One biased qubit and two modes with transverse coupling

With Pauli matrices X, Y, Z and untruncated oscillators a and b, in units of a's quantum,
H = 0.5(X + Z) + a†a + 2b†b + 0.6X(a + a†) + 0.5X(b + b†).
Bound the ground energy E from below, by sums of squares and by constraints on the ground state's moments.

Bounds are rounded outwards (lower ones down, upper ones up). Gaps and percentages come from the printed numbers, unless stated otherwise.

H is real. A Ritz state with up to 8 quanta gives E ≤ −1.09628470, which is S ≈ 0.389 below the uncoupled level at −0.707. Dropping the squares A†A with A = 0.6X + a and 2A†A with A = 0.25X + b leaves −0.485 + 0.5(X + Z), so E ≥ −1.1922, a gap of 0.25 S.

Any other squares A†A may be dropped too, if what remains acts on the qubit alone. Letting A combine a, a†, b, b† and qubit operators of the same symmetry gives −1.1067, closing 89% of that gap. Further terms in A, the best pair first, with the runners-up in brackets:
Za and Za†: −1.1032, 93% closed (in their place, the pair with Xa would reach about −1.1040 and that with Zb −1.1058).
iYa and iYa†: −1.0977, 99% closed (in their place, the pair with Xb would reach about −1.1010 and that with Zb −1.1017).

Pruned and rounded, such a certificate is H = R + Σ Qᵢⱼvᵢ†vⱼ, with Q positive semidefinite and given by its lower triangle:
v = (X, iY, Z, a, a†, b, b†),
Q = [0.546; −0.25, 0.325; −0.113, 0.25, 0.212; 0.553, −0.078, 0.063, 0.98; 0.047, −0.078, −0.063, 0, 0.02; 0.47, −0.045, 0.036, −0.011, −0.004, 1.993; 0.03, −0.045, −0.036, 0.004, 0.011, 0, 0.007].
Expanding reproduces H's terms with oscillators, here up to adjoints:
Xa: 0.553 + 0.047 = 0.6
Xb: 0.47 + 0.03 = 0.5
a†a: 0.98 + 0.02 = 1
b†b: 1.993 + 0.007 = 2
iYa: 0.078 − 0.078 = 0
Za: 0.063 − 0.063 = 0
iYb: 0.045 − 0.045 = 0
Zb: 0.036 − 0.036 = 0
ab: 0.004 − 0.004 = 0
b†a: −0.011 + 0.011 = 0
What remains is R = −1.11, so E ≥ −1.11. This short version closes 86% of the first gap.

Allowing every A that is linear in the oscillators is the same as minimizing ⟨H⟩ over moments of degree 2 with all ⟨A†A⟩ ≥ 0, and gives −1.09659. An eigenstate also has ⟨[H, O]⟩ = 0, which that optimum violates. Of the most violated cases, these four gain most, with shares from unrounded bounds:
[H, Za] = −0.6iY − iYa − Za − 1.2i(Ya² + Ya†a) − i(Yab + Yb†a) has the mean 0.0075. Imposed alone, it closes 4.9% of what is left.
[H, iYa] = −0.6Z + Xa − Za − iYa − 1.2(Za² + Za†a) − Zab − Zb†a has the mean 0.0077. Imposed alone, it closes 1.9% of what is left.
[H, Xa²] = −1.2a − 2Xa² + iYa² has the mean −0.0055. Imposed alone, it closes 1.6% of what is left.
[H, Zb] = −0.5iY − iYb − 2Zb − 1.2i(Yab + Ya†b) − i(Yb² + Yb†b) has the mean 0.0039. Imposed alone, it closes 1.1% of what is left.
A ground state has ⟨O†[H, O]⟩ ≥ 0 as well, since O cannot lower its energy. The cases that limit the fourth moments are
O = a²: ⟨1.2Xa†²a + 2a†²a²⟩ ≤ 0.
O = ab: ⟨0.5Xa†b†a + 0.6Xa†b†b + 3a†b†ab⟩ ≤ 0.
O = b²: ⟨Xb†²b + 4b†²b²⟩ ≤ 0.

In the table O runs over the products whose commutator fits the degree, and ⟨Oᵢ†[H, Oⱼ]⟩ is a positive matrix.
constraints | moments | lower bound | gap/S | time
degree 2: squares | 32 | −1.09659 | 7.8e-4 | 8 ms
and [H, O] | 32 | −1.09646 | 4.5e-4 | 10 ms
and O†[H, O] | 32 | −1.09646 | 4.5e-4 | 20 ms
degree 4: squares alone | 145 | −1.09659 | 7.8e-4 | 40 ms
and O†[H, O] for O = a², ab, b² | 145 | −1.096300 | 3.9e-5 | 40 ms
and [H, O] | 145 | −1.0962902 | 1.4e-5 | 50 ms
and O†[H, O] | 145 | −1.09628472 | 5.1e-8 | 90 ms
Squares of degree 4 alone gain nothing, as their quartic terms cannot cancel. The solver's residuals are bounded with the ground state's ‖aᵏψ‖ ≤ 0.6ᵏ and ‖bᵏψ‖ ≤ 0.25ᵏ, which follow from taking those powers for O. Maximizing ⟨H⟩ under the last row's constraints gives E ≤ −1.0962847 with no trial state.

With ⟨H⟩ held below the Ritz bound, the sixth row encloses these moments of the equal mixture of ground states:
moment | first row's optimum (uncertified) | proved
⟨X⟩ | −0.871 | [−0.8725, −0.8724]
⟨Z⟩ | −0.428 | [−0.4276, −0.4275]
⟨Xa⟩ | −0.514 | [−0.5136, −0.5135]
⟨Xb⟩ | −0.224 | [−0.2237, −0.2236]
⟨a²⟩ | 0.309 | [0.3081, 0.3082]
⟨a†a⟩ | 0.289 | [0.2887, 0.2888]
⟨b†b⟩ | 0.053 | [0.0524, 0.0525]